Casimir bounds for Fe₅ as a sulfide-bridged cubane with a dangling site

Sites 1, 3, 4 are Fe³⁺ (s = 5/2); sites 2, 5 are Fe²⁺ (s = 2). H = Σ J Sᵢ·Sⱼ over 7 bonds (model values, cm⁻¹):
J = 300 on 1–3, 1–4, 3–4
J = 200 on 4–5
J = 150 on 1–2, 2–3, 2–4
Bound E₀, the lowest of its 5400 energies, by splitting H into solvable pieces.

Bounds are rounded outwards (lower ones down, upper ones up). Gaps, the slack and its shares come from the printed numbers.

If H is a sum of pieces, E₀ is at least the sum of their lowest eigenvalues. S(A) sums the spins on the sites A, so S(A)² = Σ s(s+1) + 2Σ Sᵢ·Sⱼ. Two such spins of sizes a and b, coupled to c (written a ⊗ b → c), have S(A)·S(B) = [c(c+1) − a(a+1) − b(b+1)]/2. Images are under (1 3).

Minimizing each bond, E₀ ≥ −3×150×2×(5/2 + 1) − 3×300×(5/2)×(5/2 + 1) − 200×2×(5/2 + 1) = −12425. That would need S₄·S(1,2,3,5) = −2×8.75 − 2×7 = −31.5, below its minimum −25.

A star is a site with some of its neighbours. A linear program shares the couplings among stars:
  150 S₄·S(1,2,3,5) ≥ −150×(5/2)×(9 + 1) = −3750
  150 S₁·S(2,3,4) ≥ −150×(5/2)×(7 + 1) = −3000; likewise S₃·S(1,2,4)
  50 S₄·S₅ ≥ −50×2×(5/2 + 1) = −350
Pairs in several pieces get their full J: 2×150 = 300 on 1–3, 1–4; 150 + 50 = 200 on 4–5 (and pairs equivalent by symmetry). So E₀ ≥ −3750 − 2×3000 − 350 = −10100. No weights do better: ⟨Sᵢ·Sⱼ⟩ = −5 on 1–2, 2–3; −8.75 on 1–3; −6.25 on 1–4, 3–4; −5.5 on 2–4; −7 on 4–5 obeys all such inequalities at this energy. But it makes S(1,2,3,4)² = 32.25 + 2×(−2×5 − 8.75 − 2×6.25 − 5.5) = −41.25, below its minimum 0.75.

Adding triangles and tetrahedra:
  75 S(1,2,3,4)² ≥ 75×(1/2)×(3/2) = 56.25
  75 S(1,3,4)² ≥ 75×(1/2)×(3/2) = 56.25
  200 S₄·S₅ ≥ −200×2×(5/2 + 1) = −1400
Pairs in several pieces get their full J: 2×150 = 300 on 1–3, 1–4. Subtract the squares' s(s+1) terms, 450×8.75 + 75×6 = 4387.5. So E₀ ≥ 56.25 + 56.25 − 1400 − 4387.5 = −5675. Bicliques such as S(1,2)·S(3,4) gain nothing.

S(A)², S(B)² and S(A)·S(B) commute, so mixed pieces are solvable too, bonded or not:
  30 S(2,5)·S(1,3,4) + 5 S(2,5)² + 35 S(1,3,4)² is least at 4 ⊗ 3/2 → 5/2: 30×(−7.5) + 5×20 + 35×3.75 = 6.25
  90 S₄·S(1,2,3,5) + 25 S(1,2,3,5)² is least at 5/2 ⊗ 4 → 3/2: 90×(−12.5) + 25×20 = −625
  30 S₂·S(1,3,4) + 30 S(1,3,4)² is least at 2 ⊗ 3/2 → 1/2: 30×(−4.5) + 30×3.75 = −22.5
  80 S₄·S(1,3,5) + 20 S(1,3,5)² is least at 5/2 ⊗ 5 → 5/2: 80×(−15) + 20×30 = −600
  −60 S₅·S(1,2,3) + 20 S(1,2,3)² is least at 2 ⊗ 3 → 5: −60×6 + 20×12 = −120
  −60 S₅·S(1,3) + 20 S(1,3)² is least at 2 ⊗ 3 → 5: −60×6 + 20×12 = −120
Pairs in several pieces get their full J: 50 + 40 + 2×30 = 150 on 1–2; 70 + 60 + 50 + 3×40 = 300 on 1–3; 90 + 80 + 70 + 60 = 300 on 1–4; 50 + 40 + 30 − 2×60 = 0 on 1–5; 90 + 2×30 = 150 on 2–4; 50 + 10 − 60 = 0 on 2–5; 90 + 80 + 30 = 200 on 4–5. Subtract the squares' s(s+1) terms, 100×6 + 365×8.75 = 3793.75. So E₀ ≥ 6.25 − 625 − 22.5 − 600 − 120 − 120 − 3793.75 = −5275.

Any state's mean energy bounds E₀ from above. A collinear state with 2, 4 down frustrates 1–3, 2–4 and gives −2×1875 − 1000 − 2×750 + 750 + 1875 = −3625. In a coupled state Sᵢ acts as gᵢS(A) (projection theorem), with g = 1 at first. Joining A to B adds the energy K times the product S(A)·S(B), where K = Σ J gᵢgⱼ over the bonds between them:
  Align S(2,4) to 9/2: g = 4/9 for s = 2 and 5/9 for s = 5/2, inner bonds 150×5 = 750.
  S₁ with S₃, 5/2 ⊗ 5/2 → 3: product (12 − 8.75 − 8.75)/2 = −2.75, K = 300, energy −825; g scales by 1/2 and 1/2.
  S(1,3) with S₅, 3 ⊗ 2 → 5: product (30 − 12 − 6)/2 = 6, K = 0, energy 0; g scales by (12 + 6)/30 = 3/5 and 2/5.
  S(1,3,5) with S(2,4), 5 ⊗ 9/2 → 1/2: product (0.75 − 30 − 24.75)/2 = −27, K = 2×150×(3/10)×(4/9) + 2×300×(3/10)×(5/9) + 200×(2/5)×(5/9) = 1660/9, energy −4980.
So E₀ ≤ 750 − 825 − 4980 = −5055, with S = 1/2.

method | certified E₀ | relative gap to −5076.3
7 bonds | ≥ −12425.0 | 145%
+ 23 stars | ≥ −10100.0 | 99.0%
+ 5 triangles and tetrahedra | ≥ −5675.0 | 12%
+ 3 bicliques | ≥ −5675.0 | 12%
6 pieces as above | ≥ −5275.0 | 3.9%
best mixed pieces found (<0.1 s) | ≥ −5269.7 | 3.8%
SDP, ⟨O†O⟩ ≥ 0 for O linear in the spins (7 moments, <0.1 s) | ≥ −5611.7 | 11%
SDP, O quadratic (41 moments, <0.1 s) | ≥ −5091.8 | 0.31%
collinear | ≤ −3625.0 | 29%
coupled | ≤ −5055.0 | 0.42%
diagonalization (blocks ≤ 95, <0.1 s) | −5076.4 to −5076.3 | 0

Uncertified ⟨Sᵢ·Sⱼ⟩, averaged over images, in the ground state (coupled state in brackets): −2.99 (−3.60) on 1–2, −2.75 (−2.75) on 1–3, −4.32 (−4.50) on 1–4, 2.86 (5.00) on 2–4, −5.95 (−6.00) on 4–5. The last split's slack, −5076.3 + 5275 = 198.7, divides among its pieces by how far their means in that state (from unrounded correlations) exceed their minima:
piece | mean | minimum | share with images
−60 S₅·S(1,2,3) + 20 S(1,2,3)² | −72.4 | −120 | 24%
30 S(2,5)·S(1,3,4) + 5 S(2,5)² + 35 S(1,3,4)² | 52 | 6.25 | 23%
30 S₂·S(1,3,4) + 30 S(1,3,4)² | 10 | −22.5 | 16%
90 S₄·S(1,2,3,5) + 25 S(1,2,3,5)² | −594 | −625 | 16%
−60 S₅·S(1,3) + 20 S(1,3)² | −92 | −120 | 14%
80 S₄·S(1,3,5) + 20 S(1,3,5)² | −586 | −600 | 7%

Diagonalization finds S = 3/2 for the ground state, not the coupled state's 1/2. It puts other total spins, led by 1/2, above −5075.1, so at least 1.2 cm⁻¹ higher.